Raising a 2-RDM bound without knowing the answer: 6 electrons in 6 orbitals of the molecule C=C(CN)OC with the three bonds at C1 in one plane

The molecule C₄H₉NO (SMILES C=C(CN)OC, with its heavy atoms numbered from the left), with the three bonds at C1 in one plane. Bond lengths in Å: C1–C2 1.33; C2–O 1.37; C1–H7 1.07. We keep 6 electrons in 6 localized RHF/6-31G orbitals, and freeze the other 42. Filled in the mean field: 1 = σ(C2–O), 2 = σ(C1–H7), 3 = π(C1–C2). Empty: 4 = π*(C1–C2), 5 = σ*(C2–O), 6 = σ*(C1–H7).

H = Σ h_pq E_pq + ½ Σ (pq|rs)(E_pq E_rs − δ_qr E_ps), where E_pq = a_p†a_q + b_p†b_q, and a and b annihilate up and down electrons. Our bounds are for this finite model, defined by these rounded integrals, with h_pq = h_qp, (pq|rs) = (qp|rs) = (rs|pq) and all others zero. Repulsion integrals under 4 were replaced by their mean field. All energies are in millihartree.
h11 = −3002, h22 = −2581, h33 = −2257, h44 = −2025, h55 = −1863, h66 = −1660, h12 = −26, h13 = −2, h15 = −79, h16 = 8, h25 = 6, h26 = −192, h34 = 6, h45 = 1, h46 = −1, h56 = −43
(11|11) = 828, (11|22) = 238, (11|33) = 345, (11|44) = 411, (11|55) = 719, (11|66) = 235, (22|22) = 688, (22|33) = 383, (22|44) = 375, (22|55) = 255, (22|66) = 646, (33|33) = 454, (33|44) = 458, (33|55) = 379, (33|66) = 381, (44|44) = 496, (44|55) = 449, (44|66) = 375, (55|55) = 698, (55|66) = 254, (66|66) = 656
(13|13) = 9, (14|14) = 15, (15|15) = 183, (23|23) = 21, (24|24) = 22, (25|25) = 4, (26|26) = 159, (34|34) = 134, (35|35) = 14, (36|36) = 14, (45|45) = 27, (46|46) = 16
(11|15) = −96, (11|16) = −18, (11|25) = 14, (11|26) = 25, (11|34) = −108, (11|56) = −5, (22|12) = −6, (22|15) = 28, (22|16) = 7, (22|25) = −29, (22|34) = 107, (22|56) = −10, (33|12) = 4, (33|15) = 65, (33|26) = 78, (33|34) = 7, (33|56) = −8, (44|12) = 4, (44|15) = 69, (44|26) = 80, (44|34) = −28, (44|56) = −10, (55|15) = −26, (55|16) = −15, (55|25) = 15, (55|26) = 35, (55|34) = −118, (55|56) = −6, (66|12) = −5, (66|15) = 29, (66|16) = 8, (66|25) = −25, (66|26) = −11, (66|34) = 105, (66|56) = −9
(12|15) = 5, (12|26) = 4, (13|14) = −10, (13|35) = 11, (13|45) = −15, (14|35) = −13, (14|45) = 16, (15|26) = 11, (15|34) = −32, (15|56) = −6, (16|34) = 5, (23|24) = 21, (23|36) = 14, (23|46) = 15, (24|36) = 15, (24|46) = 16, (25|34) = −12, (26|34) = 34, (26|56) = −10, (35|45) = −18, (36|46) = 14

We want a good lower bound on the energy E of the lowest singlet, and will compare with a trial state only at the end. The variational 2-RDM (two-electron reduced density matrix) lower bound, or bootstrap, is a semidefinite program. Its unknowns are the one- and two-body moments (expectation values), and it minimizes ⟨H⟩ under conditions that the true state meets. The moments that it finds, the minimizer, need not be those of any state. They can be taken real, and averaged over spin rotations. We start with the sum rules ⟨N⟩ = 6, ⟨E_pq N⟩ = 6⟨E_pq⟩ and ⟨S²⟩ = 0, and with ⟨O†O⟩ ≥ 0 for every O that removes two electrons (the P condition), adds two (Q) or moves one (G). At each step we try further conditions, going on to larger ones, up to a limit, if none gains much. We shortlist them by their results, and from that list keep the cheapest that gains at least two thirds as much as the best.

For orbital 1, say, α1 = a1†a1, β1 = b1†b1, α1′ = 1 − α1, n1 = E11, m1 = 2 − n1, S1 is its spin, and z1 and s1 project on zero and single occupation. Numbers are computed in floating point unless they are called proved. Proved bounds are rounded outwards. Unproved energies and gains can be off by 1 in their last digit, as we round them so that they add up. Working uses the printed numbers, an expectation value given without working uses the unrounded moments, and a 0 may be a small number rounded.

Step 1. P, Q and G give −9966.539. We show a few of the moments, rounded, in units of 10⁻⁴.
moment | meaning | minimizer
m3 | holes in π(C1–C2) | 675
n4 | electrons in π*(C1–C2) | 674
m2 | holes in σ(C1–H7) | 187
m3n4 | holes in π(C1–C2) times electrons in π*(C1–C2) | 1325
m2n6 | holes in σ(C1–H7) times electrons in σ*(C1–H7) | 369
m1n5 | holes in σ(C2–O) times electrons in σ*(C2–O) | 285
S3·S4 | spin correlation of π(C1–C2) and π*(C1–C2) | −16
S1·S3 | spin correlation of σ(C2–O) and π(C1–C2) | −8
S2·S3 | spin correlation of σ(C1–H7) and π(C1–C2) | −7
E43² | a pair from π(C1–C2) to π*(C1–C2) | −3491
E62² | a pair from σ(C1–H7) to σ*(C1–H7) | −1834
E51² | a pair from σ(C2–O) to σ*(C2–O) | −1620

Erdahl's T1 condition is ⟨O†O + OO†⟩ ≥ 0 for any sum O of products of three annihilators. The three-body terms cancel. T2 is like T1, but for products of a creator followed by two annihilators. The negative eigenvalues of the whole T1 matrix, over spin orbitals, add up to −769 in those units, with most weight on products of the orbitals 236 (19%), 145 (18%), 346 (7%) and 234 (6%). Those of T2 add up to −3795, led by 4†26 (5%), 4†34 (4%), 3†15 (4%) and 3†34 (3%).

To find the numbered tests, we scan thousands of simple inequalities at the minimizer, and pick a few that it breaks, favouring short ones with a large estimated gain.

(1) This tests the amplitude for moving two electrons from σ(C1–H7) and π*(C1–C2) to π(C1–C2) and σ*(C1–H7) with the T1 operators u = a2b3a6, v = a3b3a4 and w = a2b2a4, writing (u,v) for ⟨u†v + vu†⟩.
(u,u) = ⟨α2β3α6 + α2′β3′α6′⟩ = ⟨α6 + α2′β3′ − α2′α6 − β3′α6⟩ = 93 + 25 − 93 − 33 = −8, which is already impossible
(v,v) = ⟨α3β3α4 + α3′β3′α4′⟩ = ⟨α4 + α3′β3′ − α3′α4 − β3′α4⟩ = 337 + 323 − 336 − 326 = −2, which is already impossible
(w,w) = ⟨α2β2α4 + α2′β2′α4′⟩ = ⟨α4 + α2′β2′ − α2′α4 − β2′α4⟩ = 337 + 91 − 21 − 24 = 383
(u,v) = ⟨a2†a6†a4a3⟩ = 0
(u,w) = ⟨a6†b3†b2a4⟩ = −67
(v,w) = ⟨a3†b3†b2a2⟩ = 33
For O = 6u − 2v + w, (O,O) = 36(−8) + 4(−2) + 383 − 24(0) + 12(−67) − 4(33) = −849, which is impossible.

(2) W = S1·S3 − 3 S1·S4 vanishes unless σ(C2–O) has an unpaired electron. If only orbital 3 has one too, W ≥ −¾, and if only 4 has, W ≥ −¾. If both have, W is −½ in the quartet and ½ ± ½√13 in the doublets. So, rounding down, W ≥ −(11/8) s1.
⟨(11/8) s1 + S1·S3 − 3 S1·S4⟩ = (11/8)(5) + (−8) − 3(6) ≈ −19.1, which is impossible.

T2′ extends T2 by letting each of its two squares add its own single annihilators, on any of the same orbitals, to O. Braces limit O to some orbitals. Three sets in braces give the orbitals for each of O's three factors. Doublet or quartet limits O to that spin. We can ask that a few orbitals have a positive reduced density matrix, with only the electron numbers and spins that the other orbitals can complete. Its higher moments are new unknowns, shared with any other condition on those orbitals. Occupation probabilities are only the diagonal of a density matrix: each pattern of up and down electrons on the orbitals gets a nonnegative probability.
A condition's cost is its number of Lagrange multipliers: one for an equation or inequality, and r(r + 1)/2 for each spin block with r rows, which makes 2034 for P, Q and G. Its least eigenvalue is that of its matrix at the current minimizer, in the moments' units, with a row for each distinct product of operators. Its gain is the rise in the bound when we add it and solve again. A density matrix has a row for each allowed state. Higher moments are chosen to make the least eigenvalue as large as possible, even where kept conditions share them.
To search for good orbitals for a type of condition, we estimate the gains of many choices, solve with up to three of the most promising, and list the best. Other candidates may just take the orbitals of a numbered test. In all we solve with 17 conditions, and list 8.
condition | cost | least eigenvalue | gain
(1) with any coefficients | 6 | −20 | 0.847
occupation probabilities of {2,4,6} | 36 | −0.59 | 0.092
T2 on {1,4} | 39 | −5.6 | 0.042
quartet T1 on {2,3,4,5,6} | 55 | −12 | 0.481
density matrix of {1,3,4} | 105 | −0.61 | 0.160
(2) for every choice of orbitals | 120 | – | 0.096
T2 on {2,3,4}†{2}{2,4,6} | 141 | −25 | 0.851
T2′ on {1,3}†{1}{4,5} | 146 | −13 | 0.682
We keep (1) with any coefficients, and the bound rises to −9965.692.

Step 2. From here on we mostly pick moments that have changed a lot, or that a test below depends on.
moment | meaning | last minimizer | minimizer
m1m3 | holes in σ(C2–O) times holes in π(C1–C2) | 110 | 66
m1n4 | holes in σ(C2–O) times electrons in π*(C1–C2) | 106 | 58
m3n6 | holes in π(C1–C2) times electrons in σ*(C1–H7) | 122 | 72
S3·S5 | spin correlation of π(C1–C2) and σ*(C2–O) | 3 | 5
E63² | a pair from π(C1–C2) to σ*(C1–H7) | 50 | −197

The negative eigenvalues of T1 add up to −746, led by 135 (21%), 246 (21%), 234 (6%) and 345 (6%). Those of T2 add up to −3560, led by 4†15 (5%), 3†26 (5%), 2†24 (4%) and 2†23 (4%).

(3) X = β3′ + α6 − α2′ takes integer values, so X(X − 1) ≥ 0.
⟨½X(X − 1)⟩ = ⟨α2′ − α2′β3′ − α2′α6 + β3′α6⟩ = 87 − 30 − 85 + 18 = −10, which is impossible.

(4) This tests the amplitude for moving two electrons from σ(C2–O) and π*(C1–C2) to π(C1–C2) and σ*(C2–O) with the T1 operators u = a1b3a5, v = a1b1a4 and w = a3b3a4.
(u,u) = ⟨α1β3α5 + α1′β3′α5′⟩ = ⟨α5 + α1′β3′ − α1′α5 − β3′α5⟩ = 73 + 18 − 72 − 29 = −10, which is already impossible
(v,v) = ⟨α1β1α4 + α1′β1′α4′⟩ = ⟨α4 + α1′β1′ − α1′α4 − β1′α4⟩ = 340 + 70 − 15 − 14 = 381
(w,w) = ⟨α3β3α4 + α3′β3′α4′⟩ = ⟨α4 + α3′β3′ − α3′α4 − β3′α4⟩ = 340 + 324 − 336 − 325 = 3
(u,v) = ⟨a5†b3†b1a4⟩ = 56
(u,w) = ⟨a1†a5†a4a3⟩ = 1
(v,w) = ⟨a3†b3†b1a1⟩ = 35
For O = 5u − v + w, (O,O) = 25(−10) + 381 + 3 − 10(56) + 10(1) − 2(35) = −486, which is impossible.

(5) The spin of π(C1–C2) can couple to σ*(C2–O) only while that holds one electron, and S3·S5 is −¾ in a singlet and ¼ in a triplet. So S3·S5 ≤ ¼ s5.
⟨¼ s5 − S3·S5⟩ = ¼(5) − 5 = −3.75, which is impossible.

We solve with 19 conditions, and list 11.
condition | cost | least eigenvalue | gain
density matrix of {3,5} | 15 | −2.0 | 0.027
(5) for every choice of orbitals | 30 | – | 0.042
T2 on {3,5} | 39 | −4.5 | 0.021
T1 on {1,3}{1,3}{4,5} | 39 | −23 | 0.795
(3) for every choice of orbitals | 60 | – | 0.272
density matrix of {2,3,6} | 105 | −0.69 | 0.401
T1 on {1,3,4,5} | 220 | −25 | 1.390
T2 on {1,3,4,5}†{5}{1,4,5} | 246 | −17 | 0.610
quartet T2 on {1,2,4,5}†{1,4,5}{3,4,5} | 300 | −19 | 1.287
density matrices of {1,4,5}, {2,3,6} and {2,5,6} | 315 | −1.1 | 1.121
T2′ on {3,4}†{1,2}{1,5} | 321 | −24 | 0.667
We keep T1 on {1,3,4,5}, and the bound rises to −9964.302.

Step 3.
moment | meaning | last minimizer | minimizer
m1m2 | holes in σ(C2–O) times holes in σ(C1–H7) | 81 | 45
m2n4 | holes in σ(C1–H7) times electrons in π*(C1–C2) | 111 | 70
n4n5 | electrons in π*(C1–C2) times electrons in σ*(C2–O) | 99 | 47
E65 | an electron from σ*(C2–O) to σ*(C1–H7) | 9 | 29
E42² | a pair from σ(C1–H7) to π*(C1–C2) | −185 | −270

The negative eigenvalues of T1 add up to −570, led by 246 (13%), 135 (12%), 236 (11%) and 125 (9%). Those of T2 add up to −2311, led by 4†15 (4%), 2†23 (4%), 4†26 (4%) and 5†45 (4%).

(6) This tests the amplitude for moving an electron from σ*(C2–O) to σ*(C1–H7) with the T1 operators u = a1a2a5 and v = a1a2a6.
(u,u) = ⟨α1α2α5 + α1′α2′α5′⟩ = ⟨α5 + α1′α2′ − α1′α5 − α2′α5⟩ = 71 + 12 − 66 − 17 = 0
(v,v) = ⟨α1α2α6 + α1′α2′α6′⟩ = ⟨α6 + α1′α2′ − α1′α6 − α2′α6⟩ = 89 + 12 − 15 − 83 = 3
(u,v) = ⟨a6†a5 − a6†a5α1′ − a6†a5α2′⟩ = 15 − 0 − 1 = 14
For O = u − v, (O,O) = 0 + 3 − 2(14) = −25, which is impossible.

We solve with 26 conditions, and list 11.
condition | cost | least eigenvalue | gain
T1 on {1}{2}{5,6} | 13 | −13 | 0.092
occupation probabilities of {1,2,5} | 36 | −0.11 | 0.002
T2 on {5,6} | 39 | −1.2 | 0.001
density matrices of {1,2,5}, {1,5,6} and {2,5,6} | 315 | −1.5 | 0.482
density matrices of {1,2,5}, {1,5,6}, {2,5,6} and {4,5,6} | 420 | −1.5 | 0.494
T2′ on {2,5,6}†{2,6}{2,5,6} | 510 | −12 | 0.202
T2 on {1,2,5,6}†{1,2}{5,6} | 664 | −12 | 0.235
quartet T2 on {1,2,3,4,5,6}†{2,4,6}{3,4,6} | 666 | −14 | 0.701
T1 on {2,3,4,5,6} | 875 | −16 | 1.004
T2′ on {4,5,6}†{5,6}{1,2,3} | 1347 | −16 | 0.531
T1 on {1,3,6}{2,3,5}{1,2,4,5,6} | 1602 | −17 | 1.022
We keep quartet T2 on {1,2,3,4,5,6}†{2,4,6}{3,4,6}, and the bound rises to −9963.601.

Step 4.
moment | meaning | last minimizer | minimizer
z1 | σ(C2–O) empty | 63 | 62
m1m2 | holes in σ(C2–O) times holes in σ(C1–H7) | 45 | 96
m2n5 | holes in σ(C1–H7) times electrons in σ*(C2–O) | 65 | 102
m3n6 | holes in π(C1–C2) times electrons in σ*(C1–H7) | 87 | 51
E62² | a pair from σ(C1–H7) to σ*(C1–H7) | −1735 | −1740

The negative eigenvalues of T1 add up to −191, led by 135 (12%), 145 (12%), 236 (11%) and 246 (11%). Those of T2 add up to −1017, led by 6†26 (4%), 5†15 (4%), 5†45 (4%) and 4†15 (3%).

(7) This tests the amplitude for moving an electron from σ(C2–O) to σ(C1–H7) with the T1 operators u = a1b1a5, v = a1a2b5, w = b1a2a5 and x = a3b3a5.
(u,u) = ⟨α1β1α5 + α1′β1′α5′⟩ = ⟨α5 + α1′β1′ − α1′α5 − β1′α5⟩ = 70 + 62 − 66 − 65 = 1
(v,v) = ⟨α1α2β5 + α1′α2′β5′⟩ = ⟨β5 + α1′α2′ − α1′β5 − α2′β5⟩ = 70 + 23 − 65 − 25 = 3
(w,w) = ⟨β1α2α5 + β1′α2′α5′⟩ = ⟨α5 + β1′α2′ − β1′α5 − α2′α5⟩ = 70 + 25 − 65 − 26 = 4
(x,x) = ⟨α3β3α5 + α3′β3′α5′⟩ = ⟨α5 + α3′β3′ − α3′α5 − β3′α5⟩ = 70 + 306 − 13 − 14 = 349
(u,v) = ⟨−a2†b5†b1a5⟩ = −4
(u,w) = ⟨a2†a1β1′ − a2†a1α5⟩ = 1 − (−2) = 3
(u,x) = ⟨a3†b3†b1a1⟩ = 18
(v,w) = ⟨−a1†b5†b1a5⟩ = −1
(v,x) = 0
(w,x) = ⟨−a3†b3†b1a2⟩ = −3
For O = 19u + 11v − 6w − x, (O,O) = 361(1) + 121(3) + 36(4) + 349 + 418(−4) − 228(3) − 38(18) − 132(−1) − 22(0) + 12(−3) = −1727, which is impossible.

A triangle inequality says that the probabilities of an occupation pattern on three spin orbitals and of its opposite have a nonnegative sum.
We solve with 19 conditions, and list 10.
condition | cost | least eigenvalue | gain
(7) alone | 1 | – | 0.039
(7) with any coefficients | 10 | −3.3 | 0.049
occupation probabilities of {2,5,6} | 36 | −0.01 | 0.000
T2 on {3,4}†{1,5}{1,2,6} | 308 | −7.1 | 0.134
all triangle inequalities | 440 | 0.66 | 0.000
quartet T2 on {2,3,5}†{1,3,4,5}{2,3,4,5} | 465 | −6.6 | 0.117
T1 on {1,3,6}{2,3,5}{1,2,4,5,6} | 1602 | −5.8 | 0.436
T2′ on {1,2,5,6}†{3,4}{1,2,5} | 2130 | −9.6 | 0.276
all of T1 | 2695 | −7.8 | 0.629
T2′ on {2,3,4,5,6}†{2,3,5}{3,4,6} | 5380 | −10 | 0.332
We keep T1 on {1,3,6}{2,3,5}{1,2,4,5,6}, and the bound rises to −9963.165.

Step 5. The unit is now 10⁻⁵.
moment | meaning | last minimizer | minimizer
m2 | holes in σ(C1–H7) | 1795 | 1766
m3 | holes in π(C1–C2) | 6482 | 6450
m1m2 | holes in σ(C2–O) times holes in σ(C1–H7) | 961 | 1302
m1n6 | holes in σ(C2–O) times electrons in σ*(C1–H7) | 892 | 1281
E43² | a pair from π(C1–C2) to π*(C1–C2) | −34187 | −34345

The negative eigenvalues of T1 add up to −421, led by 225 (13%), 226 (12%), 156 (8%) and 344 (6%). Those of T2 add up to −6352, led by 6†26 (9%), 5†15 (8%), 1†15 (4%) and 2†26 (4%).

(8) This tests the amplitude for moving two electrons from π(C1–C2) and π*(C1–C2) to σ(C1–H7) and σ*(C1–H7) with the T1 operators u = a3a4b4, v = a2a4b6, w = a2b4a6 and x = a3a5b5.
(u,u) = ⟨α3α4β4 + α3′α4′β4′⟩ = ⟨α3′ − α3′α4 − α3′β4 + α4β4⟩ = 12
(v,v) = ⟨α2α4β6 + α2′α4′β6′⟩ = ⟨α2′ − α2′α4 − α2′β6 + α4β6⟩ = 115
(w,w) = ⟨α2β4α6 + α2′β4′α6′⟩ = ⟨α2′ − α2′β4 − α2′α6 + β4α6⟩ = 78
(x,x) = ⟨α3α5β5 + α3′α5′β5′⟩ = ⟨α3′ − α3′α5 − α3′β5 + α5β5⟩ = 3562
(u,v) = ⟨a2†b6†b4a3⟩ = −37
(u,w) = ⟨−a2†a6†a4a3⟩ = 31
(u,x) = ⟨a5†b5†b4a4⟩ = 153
(v,w) = ⟨−a4†b6†b4a6⟩ = −86
(v,x) = 0
(w,x) = 0
For O = 20u + 4v − 4w − x, (O,O) = 400(12) + 16(115) + 16(78) + 3562 + 160(−37) − 160(31) − 40(153) − 32(−86) − 8(0) + 8(0) = −2798, which is impossible.

We solve with 15 conditions, and list 11.
condition | cost | least eigenvalue | gain
(8) alone | 1 | – | 0.017
(8) with any coefficients | 10 | −6.4 | 0.021
occupation probabilities of {1,2,5} | 36 | 0.41 | 0.000
quartet T1 | 210 | −0.25 | 0.000
all triangle inequalities | 440 | 7.4 | 0.000
density matrices of {1,2,3,4} and {1,2,5,6} | 1720 | −15 | 0.229
T2 on {1,2,5,6} | 2380 | −267 | 0.032
all of T1 | 2695 | −64 | 0.193
T2 on {1,2,4,5,6}†{3,4}{1,2,3,4,5,6} | 6085 | −79 | 0.187
T2 on {1,2,3,4,5} | 9150 | −277 | 0.124
T2′ on {1,2,3,4,5}†{1,2,3,5}{1,3,4,5,6} | 16513 | −445 | 0.287
We keep the density matrices of {1,2,3,4} and {1,2,5,6}, and the bound rises to −9962.936.

We stop here, as the conditions' gains have become small next to their total so far.

How much is still missing? The bound has risen by 3.603, while the sum of T2's negative eigenvalues, in units of 10⁻⁴, has gone from −3795 to −76. But that sum can't see what T2 itself misses, so a small one doesn't mean a small gap. To know, we need an upper bound.
A configuration lists the number of electrons in each orbital. The upper bound comes from a trial state, here the lowest singlet eigenvector, at −9962.683. Its main configurations, with their weights rounded down, are 222000 95.3%, 220200 2.9%, 202002 0.72%, 022020 0.57%, 211101 0.16%, 121110 0.09%. So the gap was 3.856 and is now 0.253, with 93% of it closed.

These five additions cost 4214. Leaving out each addition in turn would lose 0.000, 0.019, 0.016, 0.098 and 0.229. So (1) with any coefficients could now be dropped. For comparison, P, Q and G would leave 0.294 with all of T1 at a cost of 2695, or 0.027 with all of T2′ at a cost of 30201.

For the conditions that we kept, the Lagrange multipliers write H as a constant plus terms with nonnegative expectation values (a sum-of-squares certificate, too long to print). Rounding them and the trial state, checking in exact arithmetic and rounding the result outwards proves −9962.937 ≤ E ≤ −9962.682.
Evaluating the certificate in the trial state shows where the remaining gap is, rounded so as to add up: 0.008 in P, 0.014 in Q, 0.127 in G, 0.017 in T1 on {1,3,4,5}, 0.014 in quartet T2 on {1,2,3,4,5,6}†{2,4,6}{3,4,6}, 0.038 in T1 on {1,3,6}{2,3,5}{1,2,4,5,6} and 0.035 in the density matrices of {1,2,3,4} and {1,2,5,6}. The other condition has under 0.001.